A one-dimensional cluster ABCD with contact forces

The real line holds one particle A of mass 1, one particle B of mass 1, one particle C of mass 2 and a fixed centre D. H = Σpᵢ²/2mᵢ + Σgᵢⱼδ(xᵢ − xⱼ) over six pairs (ħ = 1), where g(AB) = −3, g(AC) = 2, g(AD) = −3, g(BC) = −2, g(BD) = 2 and g(CD) = −1. Is ABCD stable, and where is the bottom E of its spectrum?

Decimal bounds are rounded outwards (lower ones down, upper ones up). Percentages come from the printed bounds.

A pair of reduced mass μ has the cusp exp(−κ|x|), with κ = −μg: κ(AB) = 3 × 1/2 = 3/2, κ(AC) = −2 × 2/3 = −4/3, κ(AD) = 3 × 1 = 3, κ(BC) = 2 × 2/3 = 4/3, κ(BD) = −2 × 1 = −2 and κ(CD) = 1 × 2 = 2. So AB is bound at −½ × 3/2 × 3 = −9/4, AD is bound at −½ × 3 × 3 = −9/2, BC is bound at −½ × 4/3 × 2 = −4/3 and CD is bound at −½ × 2 × 1 = −1.

Share each particle's kinetic energy equally among its attractive pairs (two for A, two for B, two for C), which then have reduced masses μ(AB) = 1, μ(AD) = 2, μ(BC) = 4/3 and μ(CD) = 4. Dropping the AC and BD repulsion leaves E ≥ −Σμg²/2 = −109/6 ≥ −18.1667.

Barta: E is at least the least Hψ/ψ of any positive ψ. The product ψ of the six cusps cancels every δ, and decays in each gap at the rate a = Σκ of the pairs spanning it. With vᵢ = −∂ᵢ ln ψ/mᵢ, the twelve orderings up to reflection have
ordering | a | v | Hψ/ψ = −Σ½mv² | probability
ABCD | 19/6, 1, 3 | −19/6, 13/6, −1, 0 | −301/36 | 0.0131
ABDC | 19/6, 1, 2 | −19/6, 13/6, 0, 1 | −301/36 | 0.0196
ACBD | 19/6, 47/6, 3 | −19/6, −7/3, 29/6, 0 | −797/36 | 0.0017
ACDB | 19/6, 47/6, 5/6 | −19/6, −7/3, 0, 5/6 | −389/36 | 0.0060
ADBC | 19/6, 1/6, 2 | −19/6, 0, −11/6, 1 | −277/36 | 0.1178
ADCB | 19/6, 1/6, 5/6 | −19/6, 0, −1/3, 5/6 | −197/36 | 0.2827
BACD | 5/6, 1, 3 | −5/6, −1/6, −1, 0 | −49/36 | 0.0497
BADC | 5/6, 1, 2 | −5/6, −1/6, 0, 1 | −49/36 | 0.0746
BCAD | 5/6, 1/6, 3 | −5/6, 1/3, −17/6, 0 | −161/36 | 0.2984
BDAC | 5/6, 47/6, 2 | −5/6, 0, 35/6, 1 | −661/36 | 0.0095
CABD | 2, 47/6, 3 | −1, −35/6, 29/6, 0 | −1069/36 | 0.0026
CBAD | 2, 1/6, 3 | −1, 11/6, −17/6, 0 | −241/36 | 0.1243
The least value, in CABD, proves E ≥ −1069/36 ≥ −29.6945. The probabilities go as 1/Πa, and averaging with their unrounded values gives E ≤ −5.4176.

The v need not be a gradient. Squaring ∂ᵢ + mᵢvᵢ proves E ≥ −max Σ½mv² whenever the separation speeds of two neighbours, before and after their exchange, add up to at least −2g: 6 for AB, −4 for AC, 6 for AD, 4 for BC, −4 for BD and 2 for CD. The centre D keeps v = 0. The optimum rounds to this, with v reversed and negated in mirror images.
ordering | v | Σ½mv²
ABCD | −3.7, −0.32, −1.22, 0 | 8.3846
ABDC | −2.86, 2.75, 0, 0.81 | 8.52715
ACBD | −0.64, −1.5, 3.44, 0 | 8.3716
ACDB | −0.71, −2.88, 0, 0.02 | 8.54665
ADBC | −3.99, 0, −0.9, 0.45 | 8.56755
ADCB | −3.54, 0, −0.88, 1.77 | 8.60665
BACD | −3.65, −0.98, −1.12, 0 | 8.39585
BADC | −2.97, −2.57, 0, 0.9 | 8.5229
BCAD | −2.72, 1.36, −2.46, 0 | 8.5746
BDAC | −0.03, 0, 3.44, 1.62 | 8.54165
CABD | 0, −2.93, 2.93, 0 | 8.5849
CBAD | −2.07, −2.15, −2.01, 0 | 8.6162
In CABD, for instance, CA has −2.93 − 0.86 = −3.79 with ACBD, AB has 5.86 + 0.14 = 6 with CBAD and BD has −2.93 + 0.03 = −2.9 with CADB. Hence E ≥ −8.6162.

For an upper bound, let the rate in a gap depend freely on the two groups that it separates: a = 3.3 for A–BCD, 1.9 for B–ACD, 1.8 for C–ABD, 3.7 for D–ABC, 2.8 for AB–CD, 6.4 for AC–BD and 1.1 for AD–BC.
ordering | probability | v | Σ½mv² | contacts Σga
ABCD | 0.0320 | −3.3, 0.5, −0.45, 0 | 5.773 | −9.9 − 5.6 − 3.7 = −19.2
ABDC | 0.0657 | −3.3, 0.5, 0, 0.9 | 6.380 | −9.9 + 5.6 − 1.8 = −6.1
ACBD | 0.0140 | −3.3, −1.55, 2.7, 0 | 11.49 | 6.6 − 12.8 + 7.4 = 1.2
ACDB | 0.0272 | −3.3, −1.55, 0, 1.9 | 9.653 | 6.6 − 6.4 + 3.8 = 4
ADBC | 0.1672 | −3.3, 0, −0.7, 0.9 | 6.500 | −9.9 + 2.2 − 3.6 = −11.3
ADCB | 0.1584 | −3.3, 0, −0.4, 1.9 | 7.410 | −9.9 − 1.1 − 3.8 = −14.8
BACD | 0.0555 | −1.9, −0.9, −0.45, 0 | 2.413 | −5.7 + 5.6 − 3.7 = −3.8
BADC | 0.1141 | −1.9, −0.9, 0, 0.9 | 3.020 | −5.7 − 8.4 − 1.8 = −15.9
BCAD | 0.1413 | −1.9, 0.4, −2.6, 0 | 5.345 | −3.8 + 2.2 − 11.1 = −12.7
BDAC | 0.0499 | −1.9, 0, 4.6, 0.9 | 13.20 | 3.8 − 19.2 + 3.6 = −11.8
CABD | 0.0256 | −0.9, −4.6, 2.7, 0 | 15.04 | 3.6 − 19.2 + 7.4 = −8.2
CBAD | 0.1491 | −0.9, 0.7, −2.6, 0 | 4.435 | −3.6 − 3.3 − 11.1 = −18
The unrounded entries give E ≤ −6.1984, and sums of 3, 8 and 24 such functions give −6.2328, −6.4094 and −6.4860 (1.1 s).

Against E ≤ −6.4860, relative gaps are 180% for shared kinetic energy, 358% for Barta and 32% for the unrounded v, whose bound is −8.5853 (20 ms). Dropping the AC repulsion lowers that to −9.760. Dropping the BD repulsion lowers that to −9.392.

The same bound on the fragments gives thresholds of at least −6.9862 for C + ABD, −35/6 for AD + BC, at least −4.5001 for B + ACD, at least −3.3556 for D + ABC, −13/4 for AB + CD, at least −2.1886 for A + BCD and 0 for AC + BD. The upper bound is not below the value for C + ABD, so stability is left open.